Barta's bound for the XY model on a polyhedron of 2 triangles and 9 quadrilaterals

For 12 spins 1/2, H = Σ (−SᵢˣSⱼˣ − SᵢʸSⱼʸ) over 21 bonds: the path 1–2–…–12, 1–6, 1–8, 2–5, 3–8, 3–9, 4–12, 5–11, 6–11, 7–10, 9–12. Bound the lowest energy E with total Sᶻ = 0, and the step from E to the lowest energy with Sᶻ = 1.

Bounds are rounded outwards (lower ones down, upper ones up) unless marked “about”, and the stars' minima are rounded down. Errors and the step's range come from the printed bounds.

Every exchange element is −1/2, though the graph has odd loops, so E ≥ min Hψ/ψ for any ψ > 0 on the 924 configurations with 6 spins down. If a counts antiparallel bonds, ψ = 1 has Hψ/ψ = −0.5a. As a is at most 18 and averages 21×2×6×6/(12×11) = 126/11, −9 ≤ E ≤ −5.727.

Take ψ = tᵃ with t = 1.1. Exchanging an antiparallel bond's spins adds −½t^(the change in a) to the diagonal energy. The worst configuration at each a:
a | configurations | down spins of the worst | Hψ/ψ
18 | 6 | {1,2,4,7,9,11} | −½(4t⁻¹ + 4t⁻³ + 6t⁻⁴ + 4t⁻⁵) ≥ −6.612
17 | 12 | {2,4,6,8,9,10} | −½(2t + 4t⁻² + 4t⁻³ + 3t⁻⁴ + 4t⁻⁵) ≥ −6.522
15 | 36 | {1,3,4,5,7,9} | −½(2t² + 3t⁻¹ + 3t⁻² + 3t⁻³ + 2t⁻⁴ + 2t⁻⁵) ≥ −6.245
14 | 96 | {1,2,4,6,9,10} | −½(t³ + t + 3 + 4t⁻¹ + 3t⁻² + 2t⁻³) ≥ −6.525
13 | 120 | {1,3,4,6,9,10} | −½(4t + 7 + 2t⁻¹) ≥ −6.610
12 | 158 | {3,5,6,8,9,11} | −½(12t) ≥ −6.600
11 | 216 | {3,4,5,6,8,9} | −½(2t³ + 2t² + 4t + 1 + 2t⁻¹) ≥ −6.151
10 | 150 | {3…8} | −½(2t⁴ + 4t² + 4t) ≥ −6.085
9 | 52 | {2…7} | −½(3t⁴ + 4t² + 2t) ≥ −5.717
8 | 42 | {1,2,4,5,6,7} | −½(2t⁴ + 2t³ + 2t² + 2t) ≥ −5.106
7 | 36 | {1,2,3,8,9,10} | −½(4t⁵ + 2t³ + 1) ≥ −5.053
So E ≥ −6.612. Raising t worsens the row a = 13, and lowering it a = 18. Numerically, those values of a hold 19% and 3.1% of the true state's weight.

For comparison, a star of d bonds with Sᶻ = m has its lowest level at −Δ/4 − ½√((d+1)²/4 + (Δ² − 1)m²) if |m| ≤ (d − 1)/2, where Δ = 0 is the zz coupling. Its polarized states, at Δd/4, lie higher. H is half the sum of the stars of 3 and 4 bonds around every site, with the minima −4/4 and −½√(2.5² − 1×0.5²), so E ≥ ½(−6×1 − 6×1.225) = −6.675.

The eigenvector certifies −6.06802 ≤ E ≤ −6.06801. Barta's and Rayleigh's bounds, each optimized, with parameters counted after symmetry and errors relative to that upper end:
  tᵃ (1 parameter): −6.610 (8.9%) and −6.032 (0.59%)
  a factor per bond (3 parameters): −6.516 (7.4%) and −6.035 (0.54%)
  + pairs at distance 2 (7 parameters): −6.218 (2.5%) and −6.0646 (0.056%)
  + all pairs (8 parameters): −6.169 (1.7%) and −6.0653 (0.045%)
Rayleigh's best t is about 1.146, and at its unrounded value Barta's bound is about −6.9.

With 5 spins down, such functions give [−6.006, −5.8846]. So by them alone the step lies between −6.006 + 6.0653 = 0.0593 and −5.8846 + 6.169 = 0.2844. That sector's eigenvector certifies [−5.88675, −5.88674], and the two eigenvectors narrow the difference to [0.18126, 0.18128].